Weighted clusters for the spin-1 Heisenberg model in a field on the frustrated bilayer square lattice, J = (0.4, 1, 0.5), h = 5

Spins 1 sit on the infinite frustrated bilayer square lattice. Its 2D cell has two sites (A1, A2), and A1(1,0) is A1 shifted by (1,0) cells. Each cell's nine bonds form three symmetry classes:
class 1, J₁ = 0.4: A1–A1(1,0), A1–A1(0,1), A2–A2(1,0), A2–A2(0,1) (in a layer, making separate nets)
class 2, J₂ = 1: A1–A2 (rungs, making dimers)
class 3, J₃ = 0.5: A1–A2(1,0), A1–A2(−1,0), A1–A2(0,1), A1–A2(0,−1) (diagonals between the layers, making separate nets)
H = Σ J Sᵢ·Sⱼ − h Σ Sᶻᵢ counts each bond once, with h = 5 and ħ = 1. Bound the ground-state energy per site, e.

Bounds are rounded outwards (lower ones down, upper ones up), and the levels in the term-by-term sum down; a tiny safety margin can shift even round values. Unless stated otherwise, gaps and percentages come from the printed numbers.

Let c₁, c₂, c₃ be the means of ⟨S·S⟩ over each class and m that of ⟨Sᶻ⟩ over the sites. Then e = 0.8 c₁ + 0.5 c₂ + c₃ − 5m. Let each bond take the field (25/23)|J| from each end. One bond has S·S = −2, −1, 1 at total spin 0, 1, 2, and its lowest levels there are −0.8, −96/115, −54/115 in class 1; −2, −48/23, −27/23 in class 2; −1, −24/23, −27/46 in class 3. Term by term, e ≥ −2 × 0.8348 − (1/2) × 48/23 − 2 × 24/23 > −4.8001.

Any state bounds e from above. These repeat a unit along the given cell vectors, perhaps with commuting or disjoint gates on top, so that interval arithmetic can evaluate them on the infinite lattice.
optimized unit | repeated by | e ≤
four unentangled spins | (1,1) (1,−1) | −3.0361
four spins with 18 commuting gates exp(−iθSᶻSᶻ), one a bond, in local axes | (1,1) (1,−1) | −3.0687
two 10-site clusters | (3,−1) (1,3) | −3.0536
two 10-site clusters joined by four 3-site and four 2-site gates | (3,−1) (1,3) | −3.0639

For Anderson's cluster bound, spread one cell's total couplings, 1.6 for c₁, 1 for c₂, 2 for c₃ and −10 for m, over the matching terms in a cluster, to make an operator W. Averaged over its symmetry copies, ⟨W⟩ = 2e in the ground state, so e ≥ λ/2 for its lowest eigenvalue λ. The weights can be tuned, and other terms added with weights that cancel over equivalent places, since neither changes that average. These are five of 29 clusters tried with tuned weights, each the best trade-off of bound and simplicity in its size range, except II, picked as a weaker contrast:
I, a tetrahedron: A1, A2, A1(1,0), A2(1,0)
II, a triangle with one of its 13 neighbours: A1, A2, A2(1,0), A1(−1,0)
III, A1 with four of its nine neighbours: A1, A1(−1,0), A2, A2(−1,0), A1(1,0)
IV, a triangle with four of its 13 neighbours: A1, A2, A2(1,0), A2(0,1), A2(0,−1), A1(0,1), A1(0,−1)
V, A1 with eight of its nine neighbours: A1, A1(−1,0), A2, A2(−1,0), A1(1,0), A1(0,1), A1(0,−1), A2(0,1), A2(0,−1)

The table has certified lower bounds on e, with the number of free weights in brackets. The gap is from a row's best bound to the best trial state's energy, relative to that energy's magnitude, 3.0687.
cluster | sites | bonds by class | equal weights | tuned weights | added one- and two-site terms | added three-site terms | gap | seconds
I | 4 | 2+2+2 | −3.3577 | none free | none free | none free | 9.4% | 0.2
II | 4 | 2+1+2 | −3.5145 | −3.3736 (1) | −3.3690 (4) | none free | 9.8% | 0.4
III | 5 | 3+2+3 | −3.4216 | −3.2916 (9) | −3.2753 (43) | −3.2752 (121) | 6.7% | 0.7
IV | 7 | 5+3+5 | −3.8137 | −3.1949 (9) | −3.1880 (48) | −3.1878 (174) | 3.9% | 19
V | 9 | 7+4+7 | −4.3397 | −3.1612 (16) | not run | not run | 3.0% | 20
On V, tuned weights close 93% of the gap from −4.3397.

Number the sites of IV from 1 to 7. Each row's terms share its weight evenly.
for | terms | equal weight | mean in a ground state of that W | tuned weight
c₁ | 1–6, 1–7 | 0.64 | −1.106 | 0.94
c₁ | 2–3 | 0.32 | −0.261 | 0.21
c₁ | 2–4, 2–5 | 0.64 | −0.234 | 0.45
c₂ | 1–2 | 1/3 | 0.442 | 0.35
c₂ | 4–6, 5–7 | 2/3 | 0.990 | 0.65
c₃ | 1–3 | 0.4 | −1.208 | 0.52
c₃ | 1–4, 1–5 | 0.8 | −1.229 | 1.03
c₃ | 2–6, 2–7 | 0.8 | −0.392 | 0.45
m | 1 | −10/7 | −0.687 | −3.5
m | 2 | −10/7 | 0.186 | −1.58
m | 3 | −10/7 | 0.903 | −1
m | 4, 5 | −20/7 | 0.903 | −2.01
m | 6, 7 | −20/7 | 0.895 | −1.91
Equal weights let m be −0.687 on site 1 but 0.903 on the equivalent site 4. Tuning gives these two terms the weights −3.5 and −1.0, and both means become 0.579 in a mixture of the tuned W's lowest states. For total Sᶻ = 3, 4, 5, 6, 7, W's lowest levels are −6.3434, −6.3908, −6.3919, −6.1069, −5.4000, and no other sector goes below the least of them. With these rounded weights, interval Cholesky factorization proves W ≥ −6.3920, so e ≥ −3.1960. The table's −3.1949 comes from a separate certificate, with the weights tuned to seven decimals.

That optimum still tells apart operators that the lattice makes equivalent. Added terms equalize the sets (a) and (b) in turn, each the best of up to four tried, using five of the 39 further free weights.
set | added terms | mean just before its turn | weight
(a) | Sᶻ₁(Sᶻ₂)² | 0.390 | 0.17
(a) | (Sᶻ₁)²Sᶻ₂ | 0.396 | 0.34
(a) | Sᶻ₄(Sᶻ₆)², Sᶻ₅(Sᶻ₇)² | 0.348 | −0.28
(a) | (Sᶻ₄)²Sᶻ₆, (Sᶻ₅)²Sᶻ₇ | 0.347 | −0.23
(b) | SˣSˣ + SʸSʸ on 1–6, 1–7 | −0.652 | 0.62
(b) | SˣSˣ + SʸSʸ on 2–3 | −0.658 | −0.68
(b) | SˣSˣ + SʸSʸ on 2–4, 2–5 | −0.656 | 0.06
The 13 earlier weights are now 0.62, 0.57, 0.41, 0.36, 0.64, 0.51, 1.04, 0.45, −3.83, −1.89, −1, −1.71, −1.57. With this rounding, W ≥ −6.3770, so e ≥ −3.1885, a gain of 0.0075. With unrounded weights, the two steps bring 81% and 19% of the gain. The table's −3.1880 comes from a separate certificate, with all 48 free weights tuned to seven decimals.

The best lower bound is the table's entry for V with tuned weights, whose certificate isn't printed. So −3.1612 ≤ e ≤ −3.0687, which is 0.0326 to 0.1251 below the unentangled state's −3.0361. Diagonalizing 10 sites with periods (2,−1) (1,2) gives an uncertified −2.8441, which the upper bound rules out for the infinite lattice.
uncertified mean | optimum of cluster V | best trial state | difference × coefficient in e
c₁ | −0.1766 | −0.1092 | 0.0539
c₂ | 0.9985 | 0.9978 | −0.0004
c₃ | −0.1865 | −0.1253 | 0.0612
m | 0.6665 | 0.6710 | −0.0225
The last column adds up to 0.0922, which differs from cluster V's gap of 0.0925 owing to rounding.

Retuning cluster IV, without added terms, at other values of h gives these bounds, beside its uncertified means:
h | e ≥ | c₁ | c₂ | c₃ | m
2 | −1.9026 | −1.05 | 1.00 | −1.06 | 0.25
3 | −2.2057 | −0.87 | 1.00 | −0.89 | 0.37
4 | −2.6329 | −0.63 | 0.99 | −0.67 | 0.49
6 | −3.8941 | −0.06 | 1.00 | −0.06 | 0.71
7 | −4.7286 | 0.43 | 1.00 | 0.43 | 0.86
9 | −6.7001 | 1.00 | 1.00 | 1.00 | 1.00
Used as a trial state at another h, the original ground state has energy e + (−m)(h − 5), which can't be below that row's bound. Since e ≤ −3.0687, h = 6 gives m ≤ (−3.8941 + 3.0687)/(−1) ≤ 0.826 and h = 4 gives m ≥ (−2.6329 + 3.0687)/1 ≥ 0.435.